Weighted cluster bounds for the Kondo–Heisenberg model on the trellis lattice at n = 1

Spin-½ electrons move on an infinite two-dimensional lattice with sites A and B in each cell. Each site i also has a localized spin ½, labelled i′. Each cell's bonds, with the far end's cell offset in brackets, are of three types:
  α (legs): A–A(1,0), B–B(1,0), with t = 1, J′ = 2
  β (rungs): A–B, with t = 1, J′ = 2
  γ (between ladders): B–A(0,1), B–A(1,1), with t = 0.5, J′ = 0.5
Each site has five bonds.

  H = Σ_bonds [−t T_ij + J′ S_i′·S_j′] + Σ_sites J_K S_i·S_i′,

with T_ij = Σ_σ (c†_iσ c_jσ + h.c.), n_i = n_i↑ + n_i↓ and S_i the spin at i. Here J_K = −2. There is n = 1 electron per site, and e is the ground-state energy per site. How well do clusters of 2 to 5 sites bound e from below?

Bounds are rounded outwards (lower ones down, upper ones up), and levels are rounded down unless marked “about”. Unless stated otherwise, gaps and percentages come from the printed numbers.

Single bonds. Sharing each site's terms equally among its bonds writes H as a sum of two-site operators h.
  α, 2 per cell: h = −T_12 + 2 S_1′·S_2′ − 0.4(S_1·S_1′ + S_2·S_2′). With N = 0 to 4 electrons the lowest levels are −1.5, −0.4 − 0.2√111 ≥ −2.5072, −3.5137, −0.4 − 0.2√111 ≥ −2.5072 and −1.5.
  β, 1 per cell: the same h as α.
  γ, 2 per cell: h = −0.5 T_12 + 0.5 S_1′·S_2′ − 0.4(S_1·S_1′ + S_2·S_2′). The levels are −0.375, −0.025 − 0.05√301 ≥ −0.8925, −1.4066, −0.025 − 0.05√301 ≥ −0.8925 and −0.375.
The minima add, so e ≥ [2 × (−3.5137) − 3.5137 + 2 × (−1.4066)]/2 ≥ −6.6772.

Upper bounds come from trial states. Uncorrelated sites, filled at random so as to minimize just the on-site terms, have energy −0.5. A Fermi sea among frozen local spins (hardly any net spin) gives e ≤ −2.3832. Separate strips holding 3/5 of the bonds, in matrix-product states of bond dimension 120, give e ≤ −2.6592. A gap is the distance from a lower bound to −2.6592, relative to the energy −0.5 + 2.6592 = 2.1592 gained over the uncorrelated sites.

Anderson's clusters. Averaging a ground state over the lattice's symmetries keeps its energy and gives equivalent terms equal means. All sites are equivalent. So if a cluster operator h has the same total coefficient, for each type of term, as one cell of H − μ Σ n_i, then 2e − 2μ = ⟨h⟩, which is at least the lowest level λ of h over all sectors of particle number and Sᶻ. Each bound has its own best μ, and a cluster's means refer to a mixture of the lowest states of h with the right density. Several clusters (I, II, …) may share h, and then their λ add. In equal sharing, each of them counts once for every symmetric copy that it has per cell. The table gives the lower bound on e when each total is shared equally, and when the shares are optimized. Sites are named by position, so B10 is site B of cell (1,0).
row | sites | shape | bonds | largest sector | equal weights | optimized | gap | seconds
(a) | A00 B00 A10; B00 A01 A11 | path; triangle | 1α 1β; 1α 2γ | 56 | −4.5417 | −4.2313 | 73% | 0.2
(b) | A00 B00 B10 A11 | triangle, one dangling site | 1α 1β 2γ | 346 | −4.3133 | −4.0752 | 66% | 0.7
(c) | A00 B00 A10 B10 A11 | triangle, 4-ring | 2α 2β 2γ | 2252 | −3.9431 | −3.8134 | 53% | 2
(d) | A00 B00 A01 B10 A11 | two triangles, one dangling site | 2α 1β 3γ | 2252 | −4.3358 | −4.0133 | 63% | 5
With equal weights (d) loses to some smaller cluster.

Number the sites as listed, from 1. Row (a) has bonds α 13, β 12 in I and α 23, γ 12 13 in II. Its optimized weights, at μ = 0.89, round to
  h on I = −1.24 T_13 − T_12 − 3.01 S_1·S_1′ + 0.09 S_2·S_2′ − 0.34 S_3·S_3′ + 3.43 S_1′·S_3′ + 2 S_1′·S_2′.
  h on II = −0.76 T_23 − (T_12 + T_13)/2 − 0.01 S_1·S_1′ − 0.73(S_2·S_2′ + S_3·S_3′)/2 + 0.57 S_2′·S_3′ + (S_1′·S_2′ + S_1′·S_3′)/2 − 0.32 n_1 − 1.46(n_2 + n_3)/2.
With 0, 1, 2, … electrons the lowest levels are about −2.85, −4.80, −6.155, −6.156, −6.155, −4.80, −2.85 on I; −0.43, −2.26, −4.088, −4.090, −4.085, −4.053, −3.99 on II. The proved minima give e ≥ [−6.1565 − 4.0900 + 0.89 × 2]/2 ≥ −4.2333. A separate certificate, not shown, has less rounded coefficients, and its own minima over all particle numbers give −4.2313.

Row (b) has bonds α 23, β 12, γ 24 34. Its optimized weights, at μ = 0.53, round to
  h = −2 T_23 − T_12 − 0.75 T_24 − 0.25 T_34 − 0.03 S_1·S_1′ − 3.57 S_2·S_2′ − 0.4 S_3·S_3′ + 4 S_2′·S_3′ + 2 S_1′·S_2′ + 0.58 S_2′·S_4′ + 0.42 S_3′·S_4′ + 0.18 n_1 − 0.51 n_2 − 0.64 n_3 − 0.09 n_4.
The levels are about −3.24, −6.52, −9.213, −9.213, −9.212, −9.209, −9.188, −7.58, −5.36. The proved minimum gives e ≥ [−9.2130 + 0.53 × 2]/2 = −4.0765. A separate certificate with less rounded coefficients gives −4.0752.

Row (c) has bonds α 13 24, β 12 34, γ 25 45. In its certificate, at μ = 1.13, h is the sum over rows of the coefficient times the average of the operators.
operators | equal share | mean at equal shares (uncertified) | optimized coefficient, rounded
T_ij on α bonds, total −2:
  T_13 | 1/2 | 1.96 | −0.49
  T_24 | 1/2 | 1.78 | −1.51
S_i·S_i′, total −4:
  S_1·S_1′, S_3·S_3′ | 2/5 | 0.06 | −1.21
  S_2·S_2′, S_4·S_4′ | 2/5 | 0.05 | −2.76
  S_5·S_5′ | 1/5 | 0.20 | −0.03
S_i′·S_j′ on α bonds, total 4:
  S_1′·S_3′ | 1/2 | −0.67 | 1.59
  S_2′·S_4′ | 1/2 | −0.67 | 2.41
n_i, total −2.26:
  n_1, n_3 | 2/5 | 0.99 | 0
  n_2, n_4 | 2/5 | 0.90 | −2.04
  n_5 | 1/5 | 1.21 | −0.22
The terms that leave no choice add −(T_12 + T_34)/2 − (T_25 + T_45)/2 + 2(S_1′·S_2′ + S_3′·S_4′)/2 + (S_2′·S_5′ + S_4′·S_5′)/2.
The levels are about −3.23, −6.12, −8.98, −9.44, −9.890, −9.886, −9.885, −9.844, −9.80, −8.78, −7.75. The proved minimum gives e ≥ [−9.8902 + 1.13 × 2]/2 = −3.8151. A separate certificate with less rounded coefficients gives −3.8134. Equal weights let ⟨n_5⟩ exceed ⟨n_2⟩ by 0.31, and the optimum brings both to about 1.00.

Reweighting (c) gains 0.1297, or 10% of its gap at equal weights. By the unrounded bounds of separate runs, reweighting only S_i·S_i′ with S_i′·S_j′ gives 40% of that gain, only n_i gives 35% and only T_ij gives 27%. Reweighting all but S_i·S_i′ with S_i′·S_j′ gives 59%, all but n_i gives 69% and all but T_ij gives 68%.

The gap 1.1542 of (c) splits among the terms of H by the difference of their uncertified means:
term | coefficient per site | mean in the bound | in the best trial state | part of the gap
T_ij on α bonds | −1 | 1.7338 | 1.0035 | 0.7303
T_ij on β bonds | −0.5 | 0.2443 | 0.6896 | −0.2227
T_ij on γ bonds | −0.5 | 0.4845 | 0.0000 | 0.2423
S_i·S_i′ | −2 | 0.0648 | 0.1027 | −0.0758
S_i′·S_j′ on α bonds | 2 | −0.6672 | −0.3461 | 0.6422
S_i′·S_j′ on β bonds | 1 | −0.2484 | −0.4134 | −0.1650
S_i′·S_j′ on γ bonds | 0.5 | −0.0057 | 0.0000 | 0.0029

Result: −3.8134 ≤ e ≤ −2.6592, a gap of 53%. The lower bound comes from the separate certificate for row (c). The best mean-field energy found, −2.3832, is too high by 0.2760 to 1.4302.